Saturation field of competing exchange on the stacked kagome lattice, J = (1, −1)

Spins 1/2 sit on the infinite stacked kagome lattice (identical layers directly above each other). Its 3D cell has three sites (A1 to A3), and A2(0,1,0) is A2 shifted by (0,1,0) cells. Each cell's nine bonds form two symmetry classes:
class 1, J₁ = 1: A1–A2, A1–A2(0,1,0), A1–A3, A1–A3(−1,1,0), A2–A3, A2–A3(−1,0,0) (in a layer, making sheets)
class 2, J₂ = −1: A1–A1(0,0,1), A2–A2(0,0,1), A3–A3(0,0,1) (between layers, making chains)
H = Σ J Sᵢ·Sⱼ − h Σ Sᶻᵢ counts each bond once, with ħ = 1. Bound h*, the least h at which the fully polarized state is a ground state.

Bounds are rounded outwards (lower ones down, upper ones up), and a tiny safety margin can shift even round values. Gaps come from the printed bounds.

Let p₁, p₂ average the singlet projector Π = 1/4 − S·S by class, and n average ν = 1/2 − Sᶻ. A cell's energy exceeds the polarized state's by −6p₁ + 3p₂ + 3hn. Since 0 ≤ Πᵢⱼ ≤ νᵢ + νⱼ, and the antiferromagnetic couplings sum to 4 at A1, h* ≤ 4.

Give a magnon, or one flipped spin, the amplitudes u = −1, 0, 1 on A1, A2, A3 in every cell. A bond's Π is then (Δu)²/2, and by class Σ(Δu)² is 4 × 1² + 2 × 2² = 12 and 0. So h* ≥ 12/(2 × 2) = 3.

A search for compact bound states of two, three or four magnons found none that beats one magnon.

Spread the coefficients of −6p₁ + 3p₂ + 3hn over a cluster to make an operator W, perhaps with added terms whose weights cancel over equivalent places. If W ≥ 0, then summing its symmetry copies shows that no state lies below the polarized one, so h* ≤ h. Here is one of 5 clusters tried with tuned weights, the best trade-off of bound and simplicity in its size range:
I, a class-2 bond with two of its ten neighbours: A1, A1(0,0,1), A2, A3
The table has the best h at which a search by Newton's method certified each, to 0.001, with the number of free weights in brackets.
cluster | sites | equal weights | tuned weights | added pair terms | added three-site terms | gap relative to 3.000 | seconds
I | 4 | 4.001 | 3.001 (3) | 3.001 (5) | 3.001 (6) | 0.033% | 0.2

At h = 3.01, number the sites of I from 1 to 4 and share out these weights evenly:
Π, class 1, total −6: −4 over 1–3, 1–4; −2 over 3–4
Π, class 2, total 3: 3 over 1–2
ν, total 9.03: 3 over 1; 0 over 2; 6.03 over 3, 4
With 1 to 4 flipped spins, W's lowest levels are 0.0030, 0.29, 3.0, 9.0. Interval Cholesky factorization proves W ≥ 0.0029 outside the polarized state, where it vanishes, so h* ≤ 3.01. The table's 3.001 comes from a separate certificate at that h, with the weights tuned to seven decimals.

The best upper bound is the table's entry for I with tuned weights, whose certificate isn't printed. So 3.000 ≤ h* ≤ 3.001. The two sides are only 0.001 apart.